Ground state of 4 logarithmic charges on the interval (−1, 2) beside 3 fixed charges

4 classical unit charges move on the interval (−1, 2), with the pair energy −ln|x − x′|. Each also has the energy U(x) = −3 ln|x + 1| − (1/2) ln|x| − 2 ln|x − 2|, from a charge 3 fixed at −1, a charge 1/2 fixed at 0 and a charge 2 fixed at 2. Find the lowest energy E₀, and how many charges lie on each side of 0.

Bounds, including the cost of any other n, are rounded outwards (lower ones down, upper ones up). Gaps come from the printed bounds.

With the order fixed, and the number n of charges left of 0, every term is convex, so the energy lies above its tangent plane and a stationary point is that sector's minimum. Following Stieltjes, let y = Π(x − x_i). The force on x_i from the other mobile charges is y″/(2y′), and must equal U′ = −3/(x + 1) − (1/2)/x − 2/(x − 2). So (x³ − x² − 2x)y″ + (11x² − 9x − 2)y′ vanishes at all 4 zeros of y, and is a multiple of y. The leading power fixes the factor as 56x + λ, with λ still free.

Moving 56xy to the left leaves a tridiagonal eigenvalue problem for λ:
1 ↦ −56x
x ↦ −45x² − 9x − 2
x² ↦ −32x³ − 20x² − 8x
x³ ↦ −17x⁴ − 33x³ − 18x²
x⁴ ↦ −48x⁴ − 32x³
The leading minors of λ minus this matrix, by the three-term recursion, are
λ
λ² + 9λ − 112
λ³ + 29λ² − 292λ − 2240
λ⁴ + 62λ³ + 89λ² − 17060λ − 9408
λ⁵ + 110λ⁴ + 2521λ³ − 28564λ² − 669440λ + 766976

The last has 5 real roots. Each gives a y with a different n, as isolating its zeros in interval arithmetic shows, so every sector is covered. Σx and E use the unrounded zeros.
λ | Σx | zeros | n | E, at least
−70.344 | −1.314 | −0.67, −0.416, −0.189, −0.038 | 4 | 8.9791
−40.182 | 0.46 | −0.592, −0.292, −0.064, 1.407 | 3 | 1.1145
−16 | 1.882 | −0.486, −0.131, 0.961, 1.538 | 2 | −3.1709
1.099 | 2.888 | −0.35, 0.532, 1.109, 1.597 | 1 | −4.676687
15.426 | 3.731 | 0.207, 0.691, 1.197, 1.635 | 0 | −4.0797
Each sector attains its E, so −4.676687 ≤ E₀ ≤ −4.676686, with n = 1. Any other n costs at least 0.59 more. For n = 1, y ≈ x⁴ − 2.888x³ + 2.078x² + 0.1811x − 0.3295.

Cluster bounds, for comparison. Averaging over all subsets of m charges, E is 12/(m(m − 1)) times the mean energy of a subset in the weaker field tU, with t = (m − 1)/3. The same equation gives a subset's minimum. The last column is the gap per pair, relative to the unit coupling.
m | t | best positions | minimum | factor | lower bound | gap
2 | 1/3 | 0.333, 1.509 | −1.12122 | 6 | −6.728 | 34%
3 | 2/3 | −0.333, 0.787, 1.536 | −2.72189 | 2 | −5.444 | 13%